A particle in a polyiamond of 38 triangles

·· ·· ·· ·· ▲A ▼B ▲C ·· ▲D ·· ··
·· ·· ·· ▲E ▼F ▲G ▼H ▲I ▼J ▲K ▼L
▲M ▼N ▲O ▼P ▲Q ▼R ▲S ▼T ▲U ▼V ··
▼W ▲X ▼Y ▲Z ▼a ▲b ▼c ▲d ·· ·· ··
·· ▼e ▲f ▼g ▲h ▼i ▲j ▼k ▲l ·· ··

These equilateral triangles of side 1 are joined along their common edges. Bound the lowest eigenvalue λ₁ of the continuum −∇² with hard walls. Is the uncorrected Crouzeix–Raviart level a lower bound?

Bounds are rounded outwards (lower ones down, upper ones up), and the tabulated levels μ are rounded down. Gaps and percentages come from the printed numbers.

The area is 19√3/2, so Faber–Krahn gives λ₁ ≥ 1.104. Along the three lattice directions, chord lengths ℓ are at most (5, 5, 5) in R and S; (5, 5, 4) in F, G, P, Q and c; (5, 4, 4) in E, a, b and i. Each chord costs at least π²/ℓ², |∇ψ|² is 2/3 of the three squared derivatives' sum, and no triangle, listed or not, has a smaller Σ1/ℓ² than the first, so λ₁ ≥ (2π²/3)(1/25 + 1/25 + 1/25) ≥ 0.7895.

Crouzeix–Raviart functions are linear on each triangle and match only at edge midpoints. Their lowest level μ obeys μu = 16u − 4s, where s sums u over the other edges of an edge's two triangles. By Collatz–Wielandt, the largest s/u for any positive u on the 47 inner edges bounds μ from below:

edge | u | s | s/u ≤
AB | 12 | 29 + 13 = 42 | 3.500
AF | 29 | 12 + 37 + 57 = 106 | 3.656
BC | 13 | 12 + 35 = 47 | 3.616
CH | 35 | 13 + 62 + 53 = 128 | 3.658
DJ | 17 | 40 + 22 = 62 | 3.648
EF | 37 | 29 + 49 + 57 = 135 | 3.649
EP | 49 | 37 + 60 + 80 = 177 | 3.613
FG | 57 | 29 + 37 + 62 + 81 = 209 | 3.667
GH | 62 | 35 + 57 + 81 + 53 = 226 | 3.646
GR | 81 | 57 + 62 + 92 + 86 = 297 | 3.667
HI | 53 | 35 + 62 + 40 + 55 = 192 | 3.623
IJ | 40 | 17 + 53 + 55 + 22 = 147 | 3.675
IT | 55 | 53 + 40 + 69 + 38 = 200 | 3.637
JK | 22 | 17 + 40 + 10 + 13 = 80 | 3.637
KL | 10 | 22 + 13 = 35 | 3.500
KV | 13 | 22 + 10 + 14 = 46 | 3.539
MN | 12 | 9 + 35 = 44 | 3.667
MW | 9 | 12 + 21 = 33 | 3.667
NO | 35 | 12 + 60 + 56 = 128 | 3.658
OP | 60 | 49 + 35 + 56 + 80 = 220 | 3.667
OY | 56 | 35 + 60 + 45 + 65 = 205 | 3.661
PQ | 80 | 49 + 60 + 92 + 91 = 292 | 3.650
QR | 92 | 81 + 80 + 91 + 86 = 338 | 3.674
Qa | 91 | 80 + 92 + 80 + 82 = 334 | 3.671
RS | 86 | 81 + 92 + 69 + 74 = 316 | 3.675
ST | 69 | 55 + 86 + 74 + 38 = 253 | 3.667
Sc | 74 | 86 + 69 + 71 + 45 = 271 | 3.663
TU | 38 | 55 + 69 + 14 = 138 | 3.632
UV | 14 | 13 + 38 = 51 | 3.643
WX | 21 | 9 + 45 + 22 = 76 | 3.620
XY | 45 | 56 + 21 + 22 + 65 = 164 | 3.645
Xe | 22 | 21 + 45 + 14 = 80 | 3.637
YZ | 65 | 56 + 45 + 80 + 56 = 237 | 3.647
Za | 80 | 91 + 65 + 56 + 82 = 294 | 3.675
Zg | 56 | 65 + 80 + 28 + 32 = 205 | 3.661
ab | 82 | 91 + 80 + 71 + 59 = 301 | 3.671
bc | 71 | 74 + 82 + 59 + 45 = 260 | 3.662
bi | 59 | 82 + 71 + 33 + 30 = 216 | 3.662
cd | 45 | 74 + 71 + 20 = 165 | 3.667
dk | 20 | 45 + 17 + 11 = 73 | 3.650
ef | 14 | 22 + 28 = 50 | 3.572
fg | 28 | 56 + 14 + 32 = 102 | 3.643
gh | 32 | 56 + 28 + 33 = 117 | 3.657
hi | 33 | 59 + 32 + 30 = 121 | 3.667
ij | 30 | 59 + 33 + 17 = 109 | 3.634
jk | 17 | 20 + 30 + 11 = 61 | 3.589
kl | 11 | 20 + 17 = 37 | 3.364

So μ ≥ 16 − 4×147/40 = 13/10, from IJ and Za. Liu's bound 1/λ₁ ≤ 1/μ + (0.1893h)² allows for what such functions miss on triangles of side h. With h = 1 it gives λ₁ ≥ 1.242. From above, take a continuous piecewise linear ψ with these values on the lattice with h = 1/2, where dots lie on the wall:

                     ·   ·   ·       ·
                   ·   3   3   ·   ·   ·
                 ·   5   7   5   ·   1   ·   ·   ·
               ·   7  11  10   7   4   2   1   ·
     ·   ·   ·   9  14  15  12   8   4   2   ·
   ·   3   6  11  16  18  15   9   4   2   ·
 ·   3   7  12  17  19  18  12   ·   ·   ·
   ·   5  10  14  17  17  14   7   ·
     ·   5  10  13  14  12   9   4   ·
       ·   4   6   7   7   6   4   1   ·
         ·   ·   ·   ·   ·   ·   ·   ·   ·

With Σψ² = 5658 and Σψψ′ = 15299 over neighbouring pairs, λ₁ ≤ 32(16974 − 15299)/(16974 + 15299) ≤ 1.661. On finer meshes, the same two methods give:

h | edges | μ | lower | upper | gap/upper | time
1/2 | 208 | 1.4759 | 1.456 | 1.649 | 12% | 10 ms
1/4 | 872 | 1.5197 | 1.5145 | 1.5832 | 4.3% | 20 ms
1/8 | 3568 | 1.53675 | 1.5354 | 1.5613 | 1.7% | 70 ms
1/16 | 14432 | 1.5435 | 1.5431 | 1.5534 | 0.66% | 0.9 s (also bounding λ₂ to λ₅)

Given λ₂ ≥ 2.96 from the last mesh, Lehmann–Goerisch with 2561 quartic functions narrows this to 1.548204 ≤ λ₁ ≤ 1.548251.

At h = 1, μ ≈ 1.363. With λ₁ ≈ 1.5482, and from h = 1 to 1/16, μ/λ₁ − 1 is −12%, −4.7%, −1.8%, −0.74% and −0.30%. So μ isn't seen to exceed λ₁ on these meshes, though only Liu's term guarantees a bound. That term accounts for 22% of the slack at h = 1/2 and 7.8% at 1/16.